Ground-state positivity for four Pauli strings on two qubits

Each site has a spin ½ with Pauli matrices X, Y, Z, and a string is a product of these. Without a trial state, bound ⟨O⟩ from below in every ground state, for
  (a) H = X₁X₂ − Z₁X₂ − X₁Z₂ − Y₁Y₂
    O = Z₁X₂
  (b) H = −X₁X₂ + 2Z₁X₂ − 2X₁Z₂ + Y₁Y₂
    O = −Z₁X₂
  (c) H = 4X₁X₂ − 3Z₁X₂ − X₁Z₂ − 4Y₁Y₂
    O = X₁Z₂

Lower bounds are rounded down. Percentages come from the rounded numbers as printed.

(a) No operator A can lower a ground state's energy E₀, so ⟨A†[H, A]⟩ = ⟨A†(H − E₀)A⟩ ≥ 0. Write Re for the Hermitian part. A commutator with H has mean 0 in any eigenstate. Take
  A₁ = 15Z₂ + 11iZ₁Y₂ + 7iX₁Y₂ − 24X₁
    [H, A₁] = −30iX₁Y₂ + 8Z₂ − 14X₂ − 18iZ₁Y₂ + 18iY₁X₂ + 22X₁ − 14Z₁
    Re(A₁†[H, A₁]) = −816 − 58X₁X₂ + 250Z₁X₂ + 502Y₁Y₂ + 38X₁Z₂ + 70Z₁Z₂
  i[H, Y₁]/2 = −Z₁X₂ − X₁X₂ + Z₁Z₂, whose mean is 0
Let W = Re(A₁†[H, A₁]) − 58(i[H, Y₁]/2), and compare it with O term by term:
operator | coefficient in W | in 308·O
Z₁X₂ | 250 − 58·(−1) = 308 | 308
X₁X₂ | −58 − 58·(−1) = 0 | 0
Y₁Y₂ | 502 | 0
X₁Z₂ | 38 | 0
Z₁Z₂ | 70 − 58 = 12 | 0
1 | −816 | 0
So 308·O = W + 816 − 502Y₁Y₂ − 38X₁Z₂ − 12Z₁Z₂. As ⟨W⟩ ≥ 0 and no string's mean exceeds 1 in size, ⟨O⟩ ≥ (816 − 502 − 38 − 12)/308 = 6/7 ≥ 0.8571.

Numerically (uncertified) the mean is 0.894, of which the bound proves 96%.

(b) Take
  A₁ = 3Z₁X₂ − 3Z₁Z₂ − 2iY₂
    [H, A₁] = −6iY₁ − 4X₁Z₂ + 12iY₂ + 8Z₁Z₂ + 8X₁X₂
    Re(A₁†[H, A₁]) = −48 − 10X₁X₂ + 34X₁Z₂ + 24Y₁Y₂ − 52Z₁X₂ − 36Z₁Z₂
  A₂ = Z₂ − iX₁Y₂ − 5X₁ + 4iY₁X₂
    [H, A₂] = 2iX₁Y₂ + 6Z₂ + 4X₂ + 6Z₁ + 6iZ₁Y₂ − 18iY₁X₂ + 16X₁
    Re(A₂†[H, A₂]) = −148 + 32Z₁Z₂ − 148Z₁X₂ − 30Y₁Y₂ − 34X₁Z₂
  i[H, Y₁]/2 = Z₁X₂ + 2X₁X₂ + 2Z₁Z₂, whose mean is 0
Let W = 6Re(A₁†[H, A₁]) + 5Re(A₂†[H, A₂]) + 30(i[H, Y₁]/2):
operator | in W | in 1022·O
Z₁X₂ | 6·(−52) + 5·(−148) + 30 = −1022 | −1022
X₁X₂ | 6·(−10) + 30·2 = 0 | 0
X₁Z₂ | 6·34 + 5·(−34) = 34 | 0
Y₁Y₂ | 6·24 + 5·(−30) = −6 | 0
Z₁Z₂ | 6·(−36) + 5·32 + 30·2 = 4 | 0
1 | 6·(−48) + 5·(−148) = −1028 | 0
So 1022·O = W + 1028 − 34X₁Z₂ + 6Y₁Y₂ − 4Z₁Z₂. Thus ⟨O⟩ ≥ (1028 − 34 − 6 − 4)/1022 = 492/511 ≥ 0.9628.

Numerically the mean is 0.970, of which the bound proves over 99%.

(c) Take
  A₁ = 2Y₁X₂ + 2iX₂ − 3X₁Y₂
    [H, A₁] = −8iZ₁ + 12iX₁ − 8iZ₂ − 16Y₁Z₂ + 4X₁Y₂ − 6iX₂
    Re(A₁†[H, A₁]) = −24 + 16X₁X₂ − 40Z₁X₂ + 40Y₁Y₂ + 26X₁Z₂ + 8Z₁Z₂
  A₂ = 3Y₂ − 4iX₁X₂
    [H, A₂] = 24iX₁Z₂ − 18iZ₁Z₂ − 24Y₁ + 6iX₁X₂ − 8Y₂
    Re(A₂†[H, A₂]) = −48 − 72X₁X₂ + 150Z₁X₂ − 144Y₁Y₂ + 50X₁Z₂
  i[H, Y₂]/2 = −4X₁Z₂ + 3Z₁Z₂ − X₁X₂, whose mean is 0
Let W = 15Re(A₁†[H, A₁]) + 4Re(A₂†[H, A₂]) − 40(i[H, Y₂]/2):
operator | in W | in 750·O
X₁Z₂ | 15·26 + 4·50 − 40·(−4) = 750 | 750
X₁X₂ | 15·16 + 4·(−72) − 40·(−1) = −8 | 0
Z₁X₂ | 15·(−40) + 4·150 = 0 | 0
Y₁Y₂ | 15·40 + 4·(−144) = 24 | 0
Z₁Z₂ | 15·8 − 40·3 = 0 | 0
1 | 15·(−24) + 4·(−48) = −552 | 0
So 750·O = W + 552 + 8X₁X₂ − 24Y₁Y₂. Thus ⟨O⟩ ≥ (552 − 8 − 24)/750 = 52/75 ≥ 0.6933.

Numerically the mean is 0.707, of which the bound proves 98%.